Moment hierarchy for the mixed-field Ising antiferromagnet on the diamond lattice, g = 3, h = 1.5

Spins 1/2 with Pauli matrices X, Y, Z sit on the infinite diamond lattice. Its 3D cell has two sites (A1, A2), and A2(1,0,0) is A2 shifted by (1,0,0) cells. Each cell's four bonds are equivalent, with J = 1: A1–A2, A1–A2(1,0,0), A1–A2(0,1,0), A1–A2(0,0,−1).
H = Σ J ZᵢZⱼ − h Σ Xᵢ − g Σ Zᵢ counts each bond once, with g = 3 and h = 1.5. Bound the ground-state energy per site, e.

Bounds and proved ranges are rounded outwards (lower ends down, upper ends up), and a tiny safety margin can shift even round values. Gaps and percentages come from the printed numbers.

Let z be the mean of ⟨ZZ⟩ over the bonds, x that of ⟨X⟩ over the sites and m that of ⟨Z⟩ over the sites. Then e = 2z − 1.5 x − 3m. Squares give a first bound. Products are symmetrized, so that anticommuting strings cancel, and a string outside H is bounded by ±1.
Call A1 site 0 and A2, A2(1,0,0), A2(0,1,0), A2(0,0,−1) sites 1 to 4, with T₁ = Z₀Z₁+Z₀Z₂+Z₀Z₃+Z₀Z₄, T₂ = X₀ and T₃ = Z₀. For V = −1.5 − 0.3 T₁ + 0.9 T₂ + T₃,
  0 ≤ V² = 2.25 + 0.9 T₁ − 2.7 T₂ − 3T₃ + 0.09 T₁² − 0.54 T₁T₂ − 0.6 T₁T₃ + 0.81 T₂² + 1.8 T₂T₃ + T₃².
On average T₁ = 4z, T₂ = x, T₃ = m, T₁² ≤ 16, T₁T₂ = 0, T₁T₃ = 4m, T₂² = 1, T₂T₃ = 0 and T₃² = 1, so 3.6 z − 2.7 x − 5.4 m ≥ −5.5.
Multiplying by 5/9 gives e ≥ −3.0556.

Any state bounds e from above. These repeat a unit along the given cell vectors, perhaps with commuting or disjoint gates on top, so that interval arithmetic can evaluate them on the infinite lattice.
optimized unit | repeated by | e ≤
two unentangled spins | (1,0,0) (0,1,0) (0,0,1) | −2.5097
two spins with 4 commuting gates exp(−iθSᶻSᶻ), one a bond, in local axes | (1,0,0) (0,1,0) (0,0,1) | −2.5226
one 16-site cluster | (2,−1,0) (1,0,2) (0,2,0) | −2.5180
one 14-site cluster joined by three 4-site and one 2-site gate | (2,−1,0) (1,0,2) (0,2,1) | −2.5242

The matrix ⟨P†Q⟩ over any list of operators is positive semidefinite in every state. A ground state averaged over symmetries keeps its energy, so entries can be equated under translations and 48 point operations, and many vanish or coincide by spin symmetries and time reversal. Optimizing over the remaining entries, or moments, is a semidefinite program, whose dual certificate is verified in interval arithmetic. The list is centred on A1, with 1 included, and reach is the sum of an operator's sites' distances from the centre, in bonds. For example, with A1, A2, A2(1,0,0), A2(0,1,0) as sites 0 to 3, the matrix's real part includes
P \ Q | Z₀ | Z₁ | Z₂ | Z₃ | iY₀
Z₀ | 1 | z | z | z | x
Z₁ | z | 1 | ⟨Z₁Z₂⟩ | ⟨Z₁Z₂⟩ | 0
Z₂ | z | ⟨Z₁Z₂⟩ | 1 | ⟨Z₁Z₂⟩ | 0
Z₃ | z | ⟨Z₁Z₂⟩ | ⟨Z₁Z₂⟩ | 1 | 0
iY₀ | x | 0 | 0 | 0 | 1

rung | operators added (how many) | moments | e ≥ | relative gap to −2.5242 | uncertified z, x, m | seconds
1 | X, Y, Z to reach 1 (15); H's own bond strings to reach 1 (4) | 12 | −2.6291 | 4.2% | −0.41, 0.67, 0.27 | <0.1
2 | X, Y, Z to reach 2 (51); H's own bond strings to reach 3 (16) | 51 | −2.5883 | 2.5% | −0.41, 0.64, 0.27 | <0.1
3 | other Pauli strings on bonds to reach 1 (32) | 91 | −2.5486 | 0.97% | −0.38, 0.65, 0.27 | 0.1
4 | products of spins two steps apart to reach 2 (162) | 329 | −2.5395 | 0.61% | −0.38, 0.64, 0.27 | 1
5 | X, Y, Z to reach 3 (123); three-spin products to reach 2 (162) | 910 | −2.5320 | 0.31% | −0.39, 0.63, 0.27 | 9
Three-spin products live on connected triples.

Starting from rung 4's −2.5395, each group of operators is either dropped or extended by one shell, and the extensions' gains were used to choose rung 5:
operators | e ≥ if dropped | next reach (how many) | moments | e ≥ if extended
X, Y, Z | −2.5422 | 3 (123) | 585 | −2.5342
H's own bond strings | −2.5399 | 5 (52) | 455 | −2.5379
other Pauli strings on bonds | −2.5436 | 3 (128) | 708 | −2.5357
products of spins two steps apart | −2.5486 | not run | – | –
three-spin products | absent | 2 (162) | 377 | −2.5372
Dropping products of spins two steps apart costs most, 0.0091 or 59% of that rung's gap. Of the extensions that were run, that of X, Y, Z gains most, 0.0053 or 35% of that rung's gap.

Rung 5 raises the −3.0556 worked out above to −2.5320, with a separate certificate that isn't printed. So −2.5320 ≤ e ≤ −2.5242, which is 0.0145 to 0.0223 below the unentangled state's −2.5097. Diagonalizing 16 sites with periods (2,0,2) (1,−1,−1) (0,2,0) gives an uncertified −2.5305. Minimizing and maximizing a mean under rung 4 and e ≤ −2.5242 bounds it too.
symmetry-averaged mean | rung 5, uncertified | best trial state | proved range
z | −0.393 | −0.414 | −0.564 to −0.173
x | 0.634 | 0.619 | 0.545 to 0.740
m | 0.265 | 0.256 | 0.184 to 0.369
ZZ on A1–A1(1,0,0) (2 steps) | 0.511 | not run | 0.376 to 0.629
ZZ on A1–A2(1,1,0) (3 steps) | −0.366 | not run | −0.555 to −0.119
ZZ on A1–A2(−1,0,0) (3 steps) | −0.363 | not run | −0.558 to −0.110
ZZ on A1–A1(1,1,1) (4 steps) | 0.516 | not run | not run
ZZ on A1–A1(1,1,0) (4 steps) | 0.507 | not run | not run

At other values of h, rung 4 and a state with commuting gates, its repeating unit and angles chosen afresh for each row, give these bounds, beside the rung's uncertified means:
h | e ≥ | e ≤ | relative gap | z | x | m | ZZ on A1–A1(1,0,0)
0 | −2.0001 | −1.9999 | 0.010% | −1.00 | 0.00 | 0.00 | 1.00
0.5 | −2.0692 | −2.0687 | 0.024% | −0.89 | 0.27 | 0.05 | 0.89
1 | −2.2580 | −2.2529 | 0.23% | −0.65 | 0.48 | 0.16 | 0.70
2 | −2.8977 | −2.8662 | 1.1% | −0.14 | 0.78 | 0.35 | 0.33
2.5 | −3.3079 | −3.2841 | 0.72% | −0.03 | 0.85 | 0.38 | 0.24
3.5 | −4.1886 | −4.1793 | 0.22% | 0.02 | 0.90 | 0.35 | 0.16